Spin-3/2 Ising model on the strained kagome lattice, with J₁, J₂, h and D

The infinite strained kagome lattice has sites (1,−1), (1,1) of type A and (2,0) of type B, repeated with periods (4,0) and (2,2), with metric R² = x² + 4y². Each site has a doubled spin S = ±1 or ±3, and H = Σ J SᵢSⱼ + Σ D Sᵢ² − Σ h Sᵢ, counting each pair once, with couplings labelled by symmetry class.

class | R² | example | pairs per site
1 | 4 | (−1,1) to (1,1), A–A | 2/3
2 | 5 | (1,1) to (2,0), A–B | 4/3

Bound the ground-state energy per site, E₀, for (J₁, J₂, h, D) = (3, −1, 7, 2), (3, −2, 8, 1) and (4, 4, 3, 1).

With spatial averages M = ⟨S⟩, Q = ⟨S²⟩ and C = ⟨SᵢSⱼ⟩, the energy per site is E = (2/3)J₁C₁ + (4/3)J₂C₂ − (2/3)hM_A − (1/3)hM_B + (2/3)DQ_A + (1/3)DQ_B. An inequality that holds in every state of a small cluster can be averaged over all the cluster's symmetry images. That makes it a linear constraint on these moments in any configuration, periodic or not. Below, a, b, c, … are the values on a cluster's sites, in order, and brackets give the classes of their pairs. Each step adds a constraint that the last optimum violates, and minimizes E again. The steps were picked from a wider search, with the final certificate known.

For (3, −1, 7, 2), E = −(14/3)M_A − (7/3)M_B + (4/3)Q_A + (2/3)Q_B + 2C₁ − (4/3)C₂. Term by term, E ≥ −49 at the moments (M_A, M_B, Q_A, Q_B, C₁, C₂) = (3, 3, 1, 1, −9, 9).
On the site a (1,1) [type A], ⟨(a−2)²⟩ = 4 − 4M_A + Q_A ≥ 1, as the sum is odd, so L₁ = 3 − 4M_A + Q_A ≥ 0. It was −8 at the last optimum; now linear programming gives E ≥ −119/3 at (1, 3, 1, 1, −9, 9).
On (2,0) [type B], (a−2)² ≥ 1 gives L₂ = 3 − 4M_B + Q_B ≥ 0. It was −8; now E ≥ −35 at (1, 1, 1, 1, −9, 9).
On (−1,1), (1,1) [types AA; in class 1], (a+b−1)² ≥ 1 gives L₃ = −2M_A + Q_A + C₁ ≥ 0. It was −10; now E ≥ −65/3 at (3, 1, 9, 1, −3, 9).
On the sites of L₃, (a+b−3)² ≥ 1 gives L₄ = 4 − 6M_A + Q_A + C₁ ≥ 0. It was −8; now E ≥ −61/3 at (1, 1, 9, 1, −7, 9).
On (2,0), (1,1) [types BA; in class 2], (b−a+1)² ≥ 1 gives L₅ = 2M_A − 2M_B + Q_A + Q_B − 2C₂ ≥ 0. It was −8; now E ≥ −17 at (1, 3, 9, 9, −7, 7).
On the sites of L₅, (2a−b−4)² ≥ 1 gives L₆ = 15 + 8M_A − 16M_B + Q_A + 4Q_B − 4C₂ ≥ 0. It was −8; now E ≥ −49/3 at (1, 7/3, 9, 9, −7, 23/3).
On the sites of L₃, −3a − 3b + ab ≥ −9 in all 4² states, so L₇ = 9 − 6M_A + C₁ ≥ 0. It was −4; now E ≥ −14 at (0, 2, 9, 9, −9, 7).
On the triangle a (−1,1), b (1,1), c (0,2) [types AAB; ab in class 1; ac, bc in 2], (a+b−c)² ≥ 1 gives L₈ = −1 + 2Q_A + Q_B + 2C₁ − 4C₂ ≥ 0. It was −20; now E ≥ −29/3 at (0, 3, 9, 9, −9, 2).
On the sites of L₈, (a+b−c+2)² ≥ 1 gives L₉ = 3 + 8M_A − 4M_B + 2Q_A + Q_B + 2C₁ − 4C₂ ≥ 0. It was −8; now E ≥ −9 at (1, 3, 5, 9, −3, 3).
The certificate is E + 9 = (1/3)L₂ + (2/3)L₃ + (2/3)L₇ + (1/4)L₈ + (1/12)L₉ + (2/3)(3 − M_B), in which no term is negative. From above, a search of periodic cells suggests S = −1 where x + y ≡ 0 mod 4; otherwise S = +3 (3-site cell). Per cell SᵢSⱼ sums to −6 over 2 and 12 over 4 pairs, which matches the optimum, so E₀ = −9.
Relative to the ordering energy (a uniformly random configuration’s energy minus this one’s), 10 + 9 = 19, the gap went 211%, 161%, 137%, 67%, 60%, 42%, 39%, 26%, 3.5%, 0, and dropping one constraint reopens it to 2.3% (L₂), 7.0% (L₃), 14% (L₇), 3.5% (L₈) or 3.5% (L₉). For general couplings the multipliers are (J₂ + D)/3 on L₂, (2J₂ + 2D)/3 on L₃, (2J₁ − 2D)/3 on L₇, (h + 4D − 6J₁ − 6J₂)/12 on L₈, (6J₁ + 2J₂ − h − 4D)/12 on L₉ and (2h − 6J₁ − 6J₂)/3 on (3 − M_B). Varying h alone, the proof holds for 6 ≤ h ≤ 8. Below 6 the structure is beaten by S = −3 at (1,1); S = +3 at (1,3); otherwise S = +1, with periods (4,0), (2,2) (3-site cell), with moments (0, 1, 9, 1, −9, 0).

For (3, −2, 8, 1), E = −(16/3)M_A − (8/3)M_B + (2/3)Q_A + (1/3)Q_B + 2C₁ − (8/3)C₂. With L₁ to L₉, E ≥ −171/7 at (15/7, 19/7, 9, 9, 27/7, 59/7).
On the sites of L₅, −3a + 3b − ab ≥ −9 in all 4² states, so L₁₀ = 9 + 3M_A − 3M_B − C₂ ≥ 0. It was −8/7; now E ≥ −71/3 at (7/3, 7/3, 9, 9, 5, 9).
On the sites of L₈, (a+b−2c+1)² ≥ 1 gives L₁₁ = 2M_A − 2M_B + Q_A + 2Q_B + C₁ − 4C₂ ≥ 0. It was −4; now E ≥ −67/3 at (2, 3, 5, 9, 3, 6).
The certificate is E + 67/3 = (4/3)L₇ + (1/6)L₈ + (2/3)L₁₀ + (1/3)L₁₁ + (1/2)(9 − Q_B). Take S = +1 where x − y ≡ 0 mod 4; otherwise S = +3 (3-site cell). Per cell SᵢSⱼ sums to 6 over 2 and 24 over 4 pairs, which matches the optimum, so E₀ = −67/3.
Relative to the ordering energy, 5 + 67/3 = 82/3, the gap went 7.7%, 4.9%, 0, and dropping one constraint reopens it to 20% (L₇), 2.1% (L₈), 4.9% (L₁₀) or 4.9% (L₁₁). For general couplings the multipliers are (2J₁ − 2D)/3 on L₇, (6J₁ + 6J₂ − h + 4D)/12 on L₈, (6J₁ + 2J₂ − h − 4D)/3 on L₁₀, (h − 6J₁ − 6J₂)/6 on L₁₁, h + 4D − 4J₁ on (3 − M_B) and (h − 6J₁ − 6J₂)/4 on (9 − Q_B). Varying D alone, the proof holds for 1 ≤ D ≤ 3/2.

For (4, 4, 3, 1), E = −2M_A − M_B + (2/3)Q_A + (1/3)Q_B + (8/3)C₁ + (16/3)C₂. With L₁ to L₁₁, E ≥ −200/3 at (0, 1, 9, 1, −9, −9).
On the sites of L₅, (a+b−1)² ≥ 1 gives L₁₂ = −2M_A − 2M_B + Q_A + Q_B + 2C₂ ≥ 0. It was −10; now E ≥ −63 at (0, 0, 9, 9, −9, −9).
On the sites of L₈, (a+b+c)² ≥ 1 gives L₁₃ = −1 + 2Q_A + Q_B + 2C₁ + 4C₂ ≥ 0. It was −28; now E ≥ −92/3 at (1, 3, 9, 9, −3, −5).
On the sites of L₅, −3a − 3b + ab ≥ −9 in all 4² states, so L₁₄ = 9 − 3M_A − 3M_B + C₂ ≥ 0. It was −8; now E ≥ −28 at (7/3, −7/3, 9, 9, 5, −9).
On the sites of L₈, (a+b+c−2)² ≥ 1 gives L₁₅ = 3 − 8M_A − 4M_B + 2Q_A + Q_B + 2C₁ + 4C₂ ≥ 0. It was −16/3; now E ≥ −80/3 at (2, −3, 9, 9, 3, −8).
On the sites of L₈, ab + ac + bc ≥ −9 in all 4³ states, so L₁₆ = 9 + C₁ + 2C₂ ≥ 0. It was −4; now E ≥ −56/3 at (2, −3, 5, 9, 3, −6).
The certificate is E + 56/3 = (1/12)L₁₃ + (1/4)L₁₅ + 2L₁₆. Take S = −3 at (1,1); S = +3 at (1,3); otherwise S = +1, with periods (4,0), (2,2) (3-site cell). Per cell SᵢSⱼ sums to −18 over 2 and 0 over 4 pairs, and the moments are (0, 1, 9, 1, −9, 0), so E₀ = −56/3.
Relative to the ordering energy, 5 + 56/3 = 71/3, the gap went 203%, 187%, 51%, 39%, 34%, 0, and dropping one constraint reopens it to 5.6% (L₁₃), 8.5% (L₁₅) or 34% (L₁₆).

The searches whose results were kept took 0.2 s.